Contact forces on a line: energy bounds for AAAABB with masses 2 : 3

Particles on a continuous line, at zero total momentum, have H = Σpᵢ²/2mᵢ − Σgᵢⱼ δ(xᵢ − xⱼ), with ħ = 1, masses m_A = 2 and m_B = 3, and couplings g_AA = 0, g_AB = 1 and g_BB = −1. Like particles are bosons. Bound the bottom E of the spectrum of AAAABB, and test its stability.

Bounds given as decimals are rounded outwards (lower ones down, upper ones up), and decimal values of ε down. Percentages come from the printed numbers.

Pairs. If the kinetic energy is shared out as Σaᵢⱼpᵢⱼ², with pᵢⱼ conjugate to xᵢ − xⱼ, each attractive pair contributes at least −g²/4a. With μ the reduced mass, the naive a = 1/(10μ) drops the pairs' overall motion, and Hall and Post's a = (mᵢ + mⱼ)/(2μΣm) does not. Their optimized version also mixes spectators' momenta into each pᵢⱼ (particles are numbered alphabetically). Percentages are gaps to the best upper bound, relative to its size.
The attractive pairs AB get a = 1/12 and E ≥ 8 × (−3) = −24 (337%), or a = 25/168 and E ≥ 8 × (−42/25) = −336/25 (145%). With p₁₅ = (p₁ − p₅)/2 − (12/59)(p₂ + p₃ + p₄) − (11/118)p₆, the shares can be a = 0.25179, rounded down, and E ≥ −7.944 (45%).

Orderings. Cut space into the orderings of the particles, and split each contact's g into shares y and y′ for the two orderings that meet there. In one ordering, give the particles numbers u that step up by y from left to right. Completing the squares |∂ᵢΨ + 2mᵢuᵢΨ|², with Σmu shifted to 0, absorbs those shares and leaves the energy ε = −2[Σmu² − (Σmu)²/Σm], so E ≥ min ε. One choice is y = g/2. Another is Barta's, 2mᵢuᵢ = −∂ᵢ ln ψ for ψ = exp(−Σκᵢⱼ|xᵢ − xⱼ|) with κ = μg, and then ε is ψ's local energy. Mirror images are counted together.
Here κ = 0 (AA), 6/5 (AB) and −3/2 (BB).
ordering | ε for y = g/2 | 2mu from ψ | its ε
AAAABB | −33/28 | −12/5, −12/5, −12/5, −12/5, 63/10, 33/10 | −14.190
AAABAB | −69/7 | −12/5, −12/5, −12/5, 39/10, 0, 33/10 | −8.670
AAABBA | −45/28 | −12/5, −12/5, −12/5, 39/10, 9/10, 12/5 | −8.430
AABAAB | −61/7 | −12/5, −12/5, 3/2, 0, 0, 33/10 | −5.070
AABABA | −101/7 | −12/5, −12/5, 3/2, 0, 9/10, 12/5 | −4.830
AABBAA | −7/4 | −12/5, −12/5, 3/2, −3/2, 12/5, 12/5 | −6.510
ABAAAB | −45/7 | −12/5, −9/10, 0, 0, 0, 33/10 | −3.390
ABAABA | −11 | −12/5, −9/10, 0, 0, 9/10, 12/5 | −63/20
BAAAAB | −3 | −33/10, 0, 0, 0, 0, 33/10 | −3.630
Halving is limited by AABABA, where u = (0, 0, 1/2, 1, 3/2, 2) and E ≥ −2[35/2 − 12²/14] = −101/7 (163%). Barta's choice is limited by AAAABB, and gives E ≥ −14.190 (158%).

Best shares. Maximizing min ε, with y + y′ ≥ g at each contact, is a convex problem, whose solution is rounded here. The last column compares its multipliers with the orderings' probabilities in the best one-term trial state, each rounded so that they add up to 1.
ordering | y | ε | probability
AAAABB | 0, 0, 0, 1.1, −0.5 | −5.705 | 0.081 / 0.043
AAABAB | 0, 0, 0.8, −0.1, 0.37 | −5.650 | 0.112 / 0.086
AAABBA | 0, 0, 0.97, −0.5, 0.63 | −5.738 | 0.152 / 0.127
AABAAB | 0, 0.54, 0.2, 0, 0.52 | −5.672 | 0.132 / 0.135
AABABA | 0, 0.66, 0.03, 0.19, 0.48 | −5.701 | 0.178 / 0.200
AABBAA | 0, 0.81, −0.5, 0.81, 0 | −5.768 | 0.090 / 0.087
ABAAAB | 0.31, 0.46, 0, 0, 0.61 | −5.705 | 0.125 / 0.155
ABAABA | 0.39, 0.34, 0, 0.34, 0.39 | −5.651 | 0.088 / 0.115
BAAAAB | 0.69, 0, 0, 0, 0.69 | −5.714 | 0.042 / 0.052
So E ≥ −5.768, and with six decimals in y, E ≥ −5.700 (3.8%, 0.09 s).

Upper bounds. The state exp(−Σ c × gap between neighbours) is continuous if each rate c depends only on the two groups that the gap separates, and an ordering then has weight Π1/c, as does its mirror image.
Barta's ψ has c = 12/5 (A|AAABB), 33/10 (B|AAAAB), 24/5 (AA|AABB), 33/10 (AB|AAAB), 48/5 (BB|AAAA), 36/5 (AAA|ABB) and 33/10 (AAB|AAB), and the weighted mean of its unrounded ε gives E ≤ −5.130. Rates (2.5, 3.7, 4.7, 4.1, 8.3, 6.6, 4.2) give −5.415, and a sum of six such terms gives −5.493 (5.2 s).

Result. The same method bounds the fragments, whose energies are the break-up thresholds. For the whole cluster, −5.700 ≤ E ≤ −5.493. The thresholds obey E(AAABB) ≥ −3.963, E(AAAAB) ≥ −2.650, E(AAAB) + E(AB) ≥ −2.539 and E(AAB) + E(AAB) ≥ −2.505, and the rest are no lower than the last, so AAAABB is stable by at least 1.5.